Bounds on the magnetization of the extended Hubbard model on the two-leg ladder at n = 3/4

Spin-½ electrons move on an infinite one-dimensional lattice with sites A and B in each cell. Each cell's bonds, with the far end's cell offset in brackets, are of two types:
  α (legs): A–A(1), B–B(1), with t = 1, V = 0.5
  β (rungs): A–B, with t = 0.5, V = 0.25
Each site has three bonds.

  H = Σ_bonds [−t T_ij + V n_i n_j] + Σ_sites U d_i,

with T_ij = Σ_σ (c†_iσ c_jσ + h.c.), n_i = n_i↑ + n_i↓ and d_i = n_i↑ n_i↓. Here U = 16. There are n = 3/4 electrons per site, or 3/2 per cell. Let m be twice the total Sᶻ per site, and e(m) the lowest energy per site at that m. How large can m be in a ground state, with and without a field term −b m?

Bounds are rounded outwards (lower ones down, upper ones up), and the lines' intercepts down; a tiny safety margin can shift even round values. Percentages come from the printed numbers, and the percentage of saturation is rounded up.

Lower bounds come from Anderson's argument. In a symmetry-averaged state equivalent terms have equal means, so one cell of H − μ Σ n_i − 2bSᶻ has the same mean as any cluster operator h with the same total coefficient for each type of term. That mean is at least the lowest level of h over all particle numbers. All sites are equivalent. The coefficients are optimized on the sites A0 A1 B1 A2, and then on A0 B0 A1 B1 A2 B2 A3 B3, there with T_ij and S_i·S_j allowed on further pairs (S_i the spin at i), in 17 s a point. Sites are named by position, so B1 is site B of cell 1. Upper bounds are from matrix-product states of bond dimension up to 56. The gap between the two is given relative to the energy 0.612 that the lowest trial state gains over uncorrelated sites, filled at random so as to minimize just the on-site terms. These have energy 0.352.

At m = 1/12, with sites numbered from 1 as listed, the coefficients on four sites, at μ = 2.48 and b = 0.03, round to
  h = −2(T_12 + T_24)/2 − 0.5 T_23 + 13.12(d_1 + d_4)/2 + 17.9 d_2 + 0.98 d_3 + (n_1 n_2 + n_2 n_4)/2 + 0.25 n_2 n_3 − 2.01(n_1 + n_4)/2 − 2.78 n_2 − 0.17 n_3 − 0.01(Sᶻ_1 + Sᶻ_4)/2 − 0.12 Sᶻ_2 + 0.01 Sᶻ_3.
With 0, 1, 2, … electrons the lowest levels are about 0.00, −3.66, −4.640, −4.675, −4.45, −3.29, 2.53, 9.21, 27.08. The proved minimum gives e ≥ [−4.6747 + 2.48 × 1.5 + 0.03 × 1/6]/2 ≥ −0.475.

At m = 7/12, the coefficients on four sites, at μ = 2.25 and b = 0.3, round to
  h = −2(T_12 + T_24)/2 − 0.5 T_23 + 12.86(d_1 + d_4)/2 + 18.05 d_2 + 1.09 d_3 + (n_1 n_2 + n_2 n_4)/2 + 0.25 n_2 n_3 − 1.58(n_1 + n_4)/2 − 2.81 n_2 − 0.11 n_3 − 0.48(Sᶻ_1 + Sᶻ_4)/2 − 0.58 Sᶻ_2 − 0.14 Sᶻ_3.
The levels are about 0.00, −3.85, −4.426, −4.450, −4.12, −2.74, 3.23, 9.78, 28.00. The proved minimum gives e ≥ [−4.4505 + 2.25 × 1.5 + 0.3 × 7/6]/2 ≥ −0.363.

The table's other lower bounds, including all those on 8 sites, come from separate certificates that are not shown. Unless stated otherwise, what follows uses the better lower bound in each row. Full polarization is m = 3/4. Each certificate holds at every m, as a line of slope b below e(m).
m | lower bound, 4 sites | lower bound, 8 sites | upper bound | gap | the better bound's line
0 | −0.476 | −0.355 | −0.260 | 16% | −0.355
1/12 | −0.475 | −0.350 | −0.258 | 15% | −0.359 + 0.102m
1/4 | −0.461 | −0.328 | −0.246 | 13% | −0.366 + 0.152m
5/12 | −0.412 | −0.301 | −0.230 | 12% | −0.379 + 0.185m
1/2 | −0.388 | −0.283 | −0.216 | 11% | −0.443 + 0.319m
7/12 | −0.363 | −0.252 | −0.196 | 9.2% | −0.481 + 0.392m
3/4 | −0.313 | −0.182 | −0.151 | 5.1% | –
At full polarization any large enough b will do, so no line is listed.

Without a field, no line may lie above a trial energy at the ground state's m. Here the state with m = 0 reaches −0.260, so m ≤ (−0.260 + 0.481)/0.392 ≤ 0.57. That is 76% of saturation at most. By convexity and spin reversal e(0) is the minimum, so full polarization costs at least −0.182 + 0.260 = 0.078 and at most −0.151 + 0.355 = 0.204 per site. To beat the state with m = 5/12, saturation needs b ≥ (−0.182 + 0.230)/(1/3) ≥ 0.144.

In a field, m minimizes e − bm. A line a + sm and a trial value Φ of e − bm then require a + (s − b)m ≤ Φ.
  At b = 0.08 the state with m = 1/4 reaches −0.266, so m ≤ (−0.266 + 0.481)/(0.392 − 0.08) ≤ 0.69.
  At b = 0.32 the state with m = 3/4 reaches −0.391, so m ≥ (−0.391 + 0.366)/(0.152 − 0.32) ≥ 0.14.
  At b = 0.16 or 0.24 the table's lines give no useful limit on m.

Convexity also brackets the field that holds a given m between chords (lower limits under 0.01 are left out):
  m = 1/12: b ≤ (−0.151 + 0.350)/(2/3) ≤ 0.30
  m = 1/4: b ≤ (−0.151 + 0.328)/0.5 ≤ 0.36
  m = 5/12: b ≤ (−0.151 + 0.301)/(1/3) ≤ 0.45
  m = 1/2: b ≤ (−0.151 + 0.283)/0.25 ≤ 0.53
  m = 7/12: b ≥ (−0.252 + 0.260)/(7/12) ≥ 0.01 and b ≤ (−0.151 + 0.252)/(1/6) ≤ 0.61